Six quantum particles joined as a network of 10 bonds: bounds from springs

Six distinguishable particles of mass 1, except that numbers 5 and 6 have mass 2, move in the two-dimensional continuum at zero total momentum. They are bonded along 12, 15, 16, 25, 26, 35, 36, 45, 46, 56, and H = Σpᵢ²/2mᵢ + Σ_bonds v(r), with ħ = 1. Bound the ground-state energy E for v = ln r and v = r⁶.

Bounds are rounded outwards (lower ones down, upper ones up), and the constants in their formulas in the safe direction; error margins can move even an exact value by one in its last digit. Percentages come from the printed numbers.

If the kinetic energy is at least Σap², with each p conjugate to its bond, then E is at least the sum of the lowest levels e(a) of ap² + v. The naive split divides each particle's 1/2m equally among its bonds. Any springs kr²/2 on the bonds give a split that wastes nothing: if their ground state has ⟨r²⟩ = D on a bond, then a = kD²/2 and p = Σₗ⟨rₗ·r⟩pₗ/⟨r²⟩ (optimized Hall–Post). In the tables D, a and e are rounded down in turn, and sums count each bond of a row. For k = 1 the normal modes' z = ω² solve (z − 2)²(z − 3)(z − 4)² = 0, and are 2, 2, 3, 4, 4, so Σω = ΣD ≈ 8.560.
bonds | naive a | D | a
12 | 1/6 + 1/6 = 1/3 | 0.99999 | 0.49999
15, 16, 25, 26 | 1/6 + 1/20 = 13/60 | 0.82111 | 0.33711
35, 36, 45, 46 | 1/4 + 1/20 = 3/10 | 0.92466 | 0.42749
56 | 1/20 + 1/20 = 1/10 | 0.57735 | 0.16666

For v = ln r, scaling gives e(a) ≥ 0.526508 + (ln a)/2. The best springs obey k ∝ 1/D, solved by iteration (0.05 s) and rounded.
bond | naive e | e at k = 1 | tuned k | D | a | e
12 | −0.0228 | 0.1799 | 0.52 | 1.30188 | 0.44067 | 0.1167
15 (×4) | −0.2382 | −0.0172 | 0.66 | 1.01965 | 0.34309 | −0.0084
35 (×4) | −0.0755 | 0.1015 | 0.55 | 1.21957 | 0.40902 | 0.0795
56 | −0.6248 | −0.3694 | 1 | 0.67267 | 0.22624 | −0.2166
Summing over bonds gives E ≥ −1.9024 (naive), 0.1477 (k = 1) and 0.1845 (tuned k). Parabolas α + 2.21 kr²/2 that touch v lie above it, so envelope theory gives Σα + Σω ≤ −6.6112 + 6.7247 × √2.21, and E ≤ 3.3858. A Gaussian with variances sD has ⟨H⟩ ≤ 1.6812/s + 5 ln s + 0.94926, so E ≤ 0.4997 at s = 0.336. Write it as exp(−ρ²/4s). Any function of this hyperradius ρ sees at most −0.67248∇² + 10 ln ρ − 10.047 in 10 dimensions, the operator that reproduces those terms, so E ≤ 0.4190. A sum of 50 Gaussians reaches 0.3108 (13 s).
Thus 0.1845 ≤ E ≤ 0.3108. Relative to ⟨T⟩ = 5, the three splits fall short by 44%, 3.3% and 2.5%, and the envelope misses by 62%. Tuning the springs closes 23% of the gap left at k = 1.

For v = r⁶, scaling gives e(a) ≥ 2.60938 a^(3/4). The best springs obey k ∝ D², solved by iteration (0.05 s) and rounded.
bond | naive e | e at k = 1 | tuned k | D | a | e
12 | 1.144 | 1.5515 | 1 | 1.06600 | 0.56817 | 1.7076
15 (×4) | 0.828 | 1.1544 | 0.76 | 0.92922 | 0.32811 | 1.1312
35 (×4) | 1.057 | 1.3795 | 0.89 | 1.00142 | 0.44626 | 1.4247
56 | 0.464 | 0.6806 | 0.42 | 0.69504 | 0.10144 | 0.4690
Summing over bonds gives E ≥ 9.148 (naive), 12.3677 (k = 1) and 12.4002 (tuned k). Parabolas α + 2.61 kr²/2 that touch v lie below it, so envelope theory gives Σα + Σω ≥ −4.178 + 7.747 × √2.61, and E ≥ 8.337. A Gaussian with variances sD has ⟨H⟩ ≤ 1.9370/s + 421.14 s³, so E ≤ 13.052 at s = 0.198. Functions of its hyperradius see at most −0.77480∇² + 0.25068 ρ⁶ in 10 dimensions, so E ≤ 12.799. A sum of 50 Gaussians reaches 12.613 (2.2 s).
Thus 12.4002 ≤ E ≤ 12.613. Relative to the best upper bound, the three splits fall short by 27%, 1.9% and 1.7%, and the envelope misses by 34%. Tuning the springs closes 13% of the gap left at k = 1.